A lower bound worked in full for the thioformaldehyde radical anion (H₂CS⁻), (3e, 3o)

The model geometry is planar C2v, with these bond lengths in Å: C–S 1.71; each C–H 1.10. Angle: H1–C–H2 115°. H is the Coulomb Hamiltonian of 3 electrons in the 3 natural orbitals of a ²B₁ CASSCF/cc-pVDZ solution, with 11 inner orbitals (6 a₁, 2 b₁, 3 b₂) kept full.

Orbitals (C2v labels; main atomic weights):
1 (a₁): σ(C–S); S 3p 50%, C 2p 32%
2 (b₁): π*(C–S); C 2p 77%, S 3p 20%
3 (a₁): σ*(C–S); S 3p 43%, C 2p 24%

With E_pq = Σ_σ a†_pσ a_qσ, and leaving out the constant energy of the nuclei and inner orbitals, H = Σ h_pq E_pq + ½ Σ (pq|rs)(E_pq E_rs − δ_qr E_ps). The integrals below, rounded to whole millihartrees (mEh), define this finite model, whose lower bounds say nothing about the continuum. Those not related to them by permutation symmetry are zero.
h₁₁ = −1314, h₂₂ = −837, h₃₃ = −586, h₁₃ = 156
(11|11) = 567, (22|22) = 435, (33|33) = 573, (11|22) = 404, (11|33) = 552, (22|33) = 418
(12|12) = 24, (13|13) = 140, (23|23) = 23
(11|13) = −78, (12|23) = −18, (13|22) = −88, (13|33) = −85

Enclose its lowest doublet energy E by a trial state and a certificate short enough to check.

Energy bounds are rounded outwards (lower ones down, upper ones up), and floors on eigenvalues and the certificate's constant are rounded down. Gaps come from the printed energies.

The determinant Φ with occupations |210⟩ has E₀ = 2h₁₁ + h₂₂ + (11|11) + 2(11|22) − (12|12) = −2114. These orthogonal functions have its spin:
E₃₁²Φ/2, with coupling to Φ (13|13) = 140, lies −2h₁₁ + 2h₃₃ − (11|11) + (33|33) − 2(11|22) + 2(22|33) + (12|12) − (23|23) = 1491 above it
E₃₂E₂₁Φ, with squared norm 2 and coupling to Φ h₁₃ + (11|13) + (12|23) + (13|22) = −28
On Φ and these, H − E₀ has the lower triangle [0; 140, 1491; −28, 19, 1384]. The coefficients 1, −0.09, 0.02 give E ≤ −2114 − 13.7577/1.0089 ≤ −2127.63. Full CI, which is numerically exact, gives E ≤ −2127.920, so the correlation energy E₀ − E is 13.920 mEh.

On 3 electrons, H is a sum over pairs of K = (h + h′)/2 + v, where h and h′ act on the pair's two electrons and v is their repulsion. A doublet has on average 1.5 singlet and 1.5 triplet pairs. Each costs at least K's lowest eigenvalue for its spin (the D condition). The normalized pair 11 has 2×(−1314)/2 + 567 = −747.0, and 12 has (−1314 − 837)/2 + 404 ± 24. Here are K's blocks, as rounded lower triangles, each with a floor on its eigenvalues that was proved by exact elimination.
Singlet 11, 13, 22, 33: [−747.0; 0, −258.0; 24.0, −25.5, −402.0; 140.0, −9.9, 23.0, −13.0] ≥ −773.9
Singlet 12, 23: [−647.5; −28.0, −270.5] ≥ −649.6
Triplet 12, 23: [−695.5; −8.0, −316.5] ≥ −695.7
Triplet 13: −538.0
So E ≥ −1.5×773.9 − 1.5×695.7 = −2204.4, a gap of 549% of the correlation energy.

Holes give the Q condition. The full shell has the Fock elements F₁₁ = −1314 + 567 + 2×404 − 24 + 2×552 − 140 = 1001, F₂₂ = −837 + 435 + 2×404 − 24 + 2×418 − 23 = 1195, F₃₃ = −586 + 573 + 2×552 − 140 + 2×418 − 23 = 1764 and F₁₃ = −165, and the energy tr(h + F) = 1223. Its 3 holes have −F for h and the same repulsion, and form 1.5 singlet and 1.5 triplet pairs.
Singlet 11, 13, 22, 33: [−434.0; 6.4, −690.5; 24.0, −25.5, −760.0; 140.0, −3.5, 23.0, −1191.0] ≥ −1216.9
Singlet 12, 23: [−670.0; −23.5, −1038.5] ≥ −1040.0
Triplet 12, 23: [−718.0; −12.5, −1084.5] ≥ −1085.0
Triplet 13: −970.5
So E ≥ 1223 − 1.5×1216.9 − 1.5×1085.0 ≥ −2229.9, a gap of 733%.

Subtracting squares first does better. Let γ_pq = ⟨E_pq⟩ and Γ_pq,rs = Σ_στ ⟨a†_pσ a†_qτ a_sτ a_rσ⟩ = Γ_qp,sr = Γ_rs,pq in a real state, so that ⟨H⟩ = Σ h_pq γ_pq + ½ Σ (pr|qs) Γ_pq,rs. ‖B‖² is ⟨B†B⟩ summed over any spin components, P†_pq = a†_p↑a†_q↓ + a†_q↑a†_p↓ (one term if p = q), and σ_pq = a†_p σ a_q with Pauli's matrices.
s₁ = ‖P†₁₃ + 0.01P†₃₃‖² = 2.0001 − γ₁₁ − 1.0001γ₃₃ − 0.02γ₁₃ + Γ₁₃,₁₃ + Γ₁₃,₃₁ + 0.00005Γ₃₃,₃₃ + 0.02Γ₁₃,₃₃
s₂ = ‖σ₁₃ − 0.09σ₃₁ + 0.04σ₂₂‖² = 0.0243γ₁₁ + 0.0048γ₂₂ + 3γ₃₃ − 2.0162Γ₁₃,₁₃ − 1.0081Γ₁₃,₃₁ − 0.0048Γ₂₂,₂₂ + 0.54Γ₁₁,₃₃ − 0.1456Γ₁₂,₂₃ − 0.0728Γ₁₂,₃₂
s₃ = ‖P†₁₁ + 0.93P†₂₂ + 0.09P†₃₃‖² = 1.873 − γ₁₁ − 0.8649γ₂₂ − 0.0081γ₃₃ + 0.5Γ₁₁,₁₁ + 0.43245Γ₂₂,₂₂ + 0.00405Γ₃₃,₃₃ + 0.93Γ₁₁,₂₂ + 0.09Γ₁₁,₃₃ + 0.0837Γ₂₂,₃₃

In ⟨H⟩ − 250.9s₁ − 234.6s₂ − 21.8s₃, these coefficients change:
constant: −2.0001×250.9 − 1.873×21.8 ≥ −542.66
γ₁₁: −1314 + 250.9 − 0.0243×234.6 + 21.8 ≈ −1047
γ₂₂: −837 − 0.0048×234.6 + 0.8649×21.8 ≈ −819.27
γ₃₃: −586 + 1.0001×250.9 − 3×234.6 + 0.0081×21.8 ≈ −1038.7
γ₁₃: 312 + 0.02×250.9 ≈ 317.02
Γ₁₁,₁₁: 283.5 − 0.5×21.8 = 272.6
Γ₁₃,₁₃: 552 − 250.9 + 2.0162×234.6 ≈ 774.1
Γ₁₃,₃₁: 140 − 250.9 + 1.0081×234.6 ≈ 125.6
Γ₂₂,₂₂: 217.5 + 0.0048×234.6 − 0.43245×21.8 ≈ 209.2
Γ₃₃,₃₃: 286.5 − 0.00005×250.9 − 0.00405×21.8 ≈ 286.4
Γ₁₁,₂₂: 24 − 0.93×21.8 ≈ 3.73
Γ₁₁,₃₃: 140 − 0.54×234.6 − 0.09×21.8 ≈ 11.35
Γ₁₂,₂₃: −36 + 0.1456×234.6 ≈ −1.84
Γ₁₂,₃₂: −176 + 0.0728×234.6 ≈ −158.92
Γ₁₃,₃₃: −170 − 0.02×250.9 ≈ −175.02
Γ₂₂,₃₃: 23 − 0.0837×21.8 ≈ 21.18
Sharing each, unrounded, among its equal moments gives new integrals, and a new K.
Singlet 11, 13, 22, 33: [−501.80; 1.77, −143.15; 3.73, −25.46, −400.87; 11.35, −11.67, 21.18, −465.90] ≥ −505.21
Singlet 12, 23: [−505.14; −1.13, −487.98] ≥ −505.22
Triplet 12, 23: [−553.14; −0.72, −533.98] ≥ −553.17
Triplet 13: at least −394.35
So E ≥ −542.66 − 1.5×505.22 − 1.5×553.17 ≥ −2130.25, a gap of 17%, and with the short trial state −2130.25 ≤ E ≤ −2127.63.

What each square buys, with the weights optimized afresh each time:
square | E ≥ with those up to it | E ≥ with all but it
s₁ | −2149.3 | −2185.2
s₂ | −2133.0 | −2148.9
s₃ | −2130.3 | −2133.0

A semidefinite program over all squares of aa, a†a† and a†a (DQG) certifies −2128.215 (a gap of 2.1%, in 0.01 s). Adding T1 and T2′, the sums of two squares of cubic operators whose three-electron terms cancel, gives −2127.921 (exact but for rounding).